Bottom of the lowest band, from local energies, in a simple cubic lattice with space group P4₁32

A particle in the infinite continuum has H = −∇² + V, where

V = −3 C₁
C₁ = sin 2x sin y − sin 2x cos z + cyclic

Lengths are in units of a/2π and energies of (2πħ/a)²/2m, for a cube of side a. Reciprocal vectors G = (h, j, l) have integer entries, and |G|² = h² + j² + l². Bound the least energy E₀, which is measured from V's mean. “+ cyclic” adds the two images, under x → y → z → x, of all the terms before it in its sum.

Bounds are rounded outwards (lower ones down, upper ones up). Percentages come from the printed numbers.

Term by term V ≥ −(3×6) = −18, and subdividing the cell proves V ≥ v = −12.8. To improve on E₀ ≥ −12.8, write H = (∇ + ∇S)†·(∇ + ∇S) + ε, with S real and periodic. Here ε = V + ∇²S − |∇S|² is the local energy of exp(−S). The first term is nonnegative and annihilates exp(−S), so min ε ≤ E₀ ≤ max ε (Barta).

Build S from C₁. Each symmetrized wave C below has −∇²C = tC, so its coefficient in ∇Cᵢ·∇Cⱼ is that in CᵢCⱼ times (tᵢ + tⱼ − t)/2.

wave | t | size at most
C₁ | 5 | 6
C₂ = sin(x + y) + sin(x − y) + cyclic | 2 | 6
C₃ = sin 2x cos y sin z + cyclic | 6 | 3
C₄ = sin 3x cos y − cos 3x sin z + cyclic | 10 | 6
C₅ = sin 2x sin 2y sin 2z | 12 | 1
C₆ = sin 3x sin 2y cos z − cos 3x sin y sin 2z + cyclic | 14 | 6
C₇ = cos 4x + cos 4y + cos 4z | 16 | 3
C₈ = cos 4x sin y cos z + cyclic | 18 | 3
C₉ = sin(3x + 3y) + sin(3x − 3y) + cyclic | 18 | 6
C₁₀ = cos 4x cos 2y − cos 4x cos 2z + cyclic | 20 | 6

C₁² = 3/2 − (3/4) C₂ + 2 C₃ − (1/2) C₄ − 3 C₅ + C₆ − (1/2) C₇ + C₈ + (1/4) C₉ + (1/4) C₁₀, so |∇C₁|² = 15/2 − 3 C₂ + 4 C₃ + 3 C₅ − 2 C₆ + (3/2) C₇ − 4 C₈ − C₉ − (5/4) C₁₀

For S = s₁C₁, ε has mean −7.5 s₁², and its terms include C₁ times −3 − 5 s₁.

The coefficient −0.6 would make ∇²S cancel V. Tuned for a term-by-term estimate, S = −0.18 C₁ gives
ε = −0.243 − 2.1 C₁ + 0.0972 C₂ − 0.1296 C₃ − 0.0972 C₅ + 0.0648 C₆ − 0.0486 C₇ + 0.1296 C₈ + 0.0324 C₉ + 0.0405 C₁₀.
The waves add up to at most 15.030 in size, so E₀ ≥ −15.28, which is no better than v.

Tuned for the true minimum, S = −0.33 C₁ gives
ε = −0.81675 − 1.35 C₁ + 0.3267 C₂ − 0.4356 C₃ − 0.3267 C₅ + 0.2178 C₆ − 0.16335 C₇ + 0.4356 C₈ + 0.1089 C₉ + 0.136125 C₁₀.
Subdivision proves −6.08 ≤ ε ≤ 5.8 everywhere.

Since min ε is concave in S, it can be maximized numerically, and then proved by subdivision. The listed waves join S in order of their terms' sizes in the last ε above. The shortfall is measured from the upper end of −4.080 ≤ E₀ ≤ −4.079, which Ritz's method and a Schur complement give in 604 fully symmetric functions (the ground state is positive, so it has that symmetry).

waves in S | rounded coefficient of C₁ | E₀ ≥ | relative shortfall | time
C₁ | −0.33 | −6.08 | 49% | 0.2 s
+ C₂, C₃ | −0.33 | −5.41 | 33% | 3.5 s
+ C₆, C₈, C₁₀ | −0.43 | −4.94 | 21% | 0.6 s
+ C₄, C₅, C₇, C₉ | −0.42 | −4.66 | 14% | 0.8 s

Add one wave to C₁ and optimize again, for six of the nine others. C₂ with a rounded coefficient of 0.098 gives E₀ ≥ −5.61 (removing 23% of the shortfall), C₃ with −0.14 gives −5.41 (33%), C₆ with 0.029 gives −5.67 (20%), C₈ with 0.059 gives −5.44 (32%), C₉ with 0.021 gives −5.60 (24%) and C₁₀ with 0.017 gives −5.30 (39%).

Second-order perturbation theory gives −3²×(3/2)/5 ≈ −2.700, which is provably too high, by about 34% of |E₀|.